Weighted Anderson clusters for the spin-(½, 1, ½) Heisenberg triangular tube

Each cell n ∈ ℤ has spins aₙ, bₙ and cₙ of lengths ½, 1 and ½ (ħ = 1), and

H = Σₙ [aₙ·aₙ₊₁ + bₙ·bₙ₊₁ + cₙ·cₙ₊₁ + 2 (aₙ·bₙ + bₙ·cₙ + aₙ·cₙ)].

Bound the ground-state energy per cell, e, by sharing each coupling among its copies in a finite cluster, equally and then optimally.

Gaps come from the printed, rounded bounds.

If the translates of K add up to H, then e is at least K's lowest level. All bounds are verified and rounded outwards. On the consecutive sites a₁, b₁, c₁, a₂, b₂, c₂ (written a₁…c₂), equal shares give

K = a₁·a₂ + b₁·b₂ + c₁·c₂ + a₁·b₁ + a₂·b₂ + b₁·c₁ + b₂·c₂ + a₁·c₁ + a₂·c₂.

The sectors of K begin at −5.0294 for total spin 0 (6 multiplets), −4.102 for 1 (13), −2.297 for 2 (11), 0.382 for 3 (5) and 4 for 4 (1). The lowest is a root of λ⁴ + 9λ³ + 21λ² + 2λ − 16. So e ≥ −5.030.

On b₁…b₃, equal shares give

K = a₂·a₃ + (1/2) (b₁·b₂ + b₂·b₃) + c₁·c₂ + a₂·b₂ + a₃·b₃ + b₁·c₁ + b₂·c₂ + 2 a₂·c₂.

The lowest sectors of K begin at −4.992 for total spin 0 (13 multiplets), −4.735 for 1 (30), −3.488 for 2 (29) and −1.714 for 3 (17). So e ≥ −4.992.

The lowest multiplet has ⟨a₂·b₂⟩ = −0.03 and ⟨a₃·b₃⟩ = −0.97; ⟨b₁·c₁⟩ = −0.97 and ⟨b₂·c₂⟩ = −0.03. To first order, moving part of a positive coupling to a copy with a higher mean raises the level. Optimizing and rounding gives

K = a₂·a₃ + 0.5 b₁·b₂ + 0.5 b₂·b₃ + c₁·c₂ + 1.75 a₂·b₂ + 0.25 a₃·b₃ + 0.25 b₁·c₁ + 1.75 b₂·c₂ + 2 a₂·c₂.

The lowest sectors of K begin at −4.211 for total spin 0, −4.6523 for 1, −4.018 for 2 and −3.116 for 3. So e ≥ −4.653. This cluster's −4.651 in the table below uses the shares before rounding.

Matrix-product states of bond dimension χ give e ≤ −3.958 (χ = 2), −4.116 (χ = 4), −4.270 (χ = 8), −4.301 (χ = 16) and −4.307 (χ = 32 to 48). For 8 of the 17 clusters tried, picked by their results, the table has the lower bound with equal shares, that level's total spin, and the bound with optimized shares. A gap is the distance to −4.307 as a fraction of |e| ≈ 4.307.

cluster | spins | states | equal shares | total spin | gap | optimized | gap | time
a₁…c₂ | 6 | 144 | −5.030 | 0 | 17% | −5.030 | 17% | 0.03 s
b₁…b₃ | 7 | 432 | −4.992 | 0 | 16% | −4.651 | 8.0% | 0.04 s
c₁…a₄ | 8 | 576 | −4.723 | 0 | 9.7% | −4.674 | 8.5% | 0.1 s
a₁…b₃ | 8 | 864 | −4.702 | ½ | 9.2% | −4.560 | 5.9% | 0.1 s
b₁…c₃ | 8 | 864 | −4.702 | ½ | 9.2% | −4.560 | 5.9% | 0.1 s
b₁…a₄ | 9 | 1728 | −4.593 | 1 | 6.6% | −4.465 | 3.7% | 0.3 s
a₁…a₄ | 10 | 3456 | −4.563 | ½ | 5.9% | −4.449 | 3.3% | 0.5 s
a₁…b₄ | 11 | 10368 | −4.549 | ½ | 5.6% | −4.399 | 2.1% | 1 s

So −4.399 ≤ e ≤ −4.307. The lower bound comes from the row a₁…b₄, whose shares are listed below. Optimized, b₁…a₄ already beats the −4.549 of eleven spins with equal shares. On b₁…a₄ optimizing gains 0.128. With the rest kept equal, reweighting aₙ·aₙ₊₁, bₙ·bₙ₊₁ and cₙ·cₙ₊₁ alone recovers 16% of the unrounded gain; aₙ·bₙ, bₙ·cₙ and aₙ·cₙ alone, 98% (separate gains need not add up).

On a₁…b₄, the rounded shares below, listed from left to right, prove e ≥ −4.399. At the optimum, some state of the lowest level gives all copies of a term one mean. The means are uncertified.

term | copies' means at equal shares | new shares | common mean at the optimum | trial state
aₙ·aₙ₊₁ | −0.40, −0.35, −0.31 | 0.38, 0.51, 0.11 | −0.312 | −0.282
bₙ·bₙ₊₁ | −1.15, −1.03, −1.18 | 0.24, 0.49, 0.27 | −1.037 | −0.927
cₙ·cₙ₊₁ | −0.33, −0.35 | 0.49, 0.51 | −0.322 | −0.282
aₙ·bₙ | −0.75, −0.63, −0.64, −0.90 | 0.13, 1.01, 0.85, 0.01 | −0.783 | −0.809
bₙ·cₙ | −0.87, −0.73, −0.80 | 0.14, 1.1, 0.76 | −0.781 | −0.809
aₙ·cₙ | 0.18, 0.13, 0.17 | 0.35, 0.49, 1.16 | 0.201 | 0.210

Periodic rings have the uncertified energies per cell −4.0268 for 3 cells (above [−4.399, −4.307]) and −4.3918 for 4 (inside).

With coupling J on aₙ·bₙ, bₙ·cₙ and aₙ·cₙ, the cluster b₁…b₃ has these rounded best shares. The upper bounds use χ ≤ 16.

J | equal-share bound | shares of bₙ·bₙ₊₁ | aₙ·bₙ | bₙ·cₙ | e ≥ | e ≤
0.5 | −3.165 | 0.5, 0.5 | 0.4, 0.1 | 0.1, 0.4 | −3.157 | −2.538
1 | −3.567 | 0.5, 0.5 | 0.75, 0.25 | 0.25, 0.75 | −3.537 | −3.024
3 | −6.701 | 0.5, 0.5 | 2.5, 0.5 | 0.5, 2.5 | −6.045 | −5.804
4 | −8.429 | 0.5, 0.5 | 3.5, 0.5 | 0.5, 3.5 | −7.588 | −7.416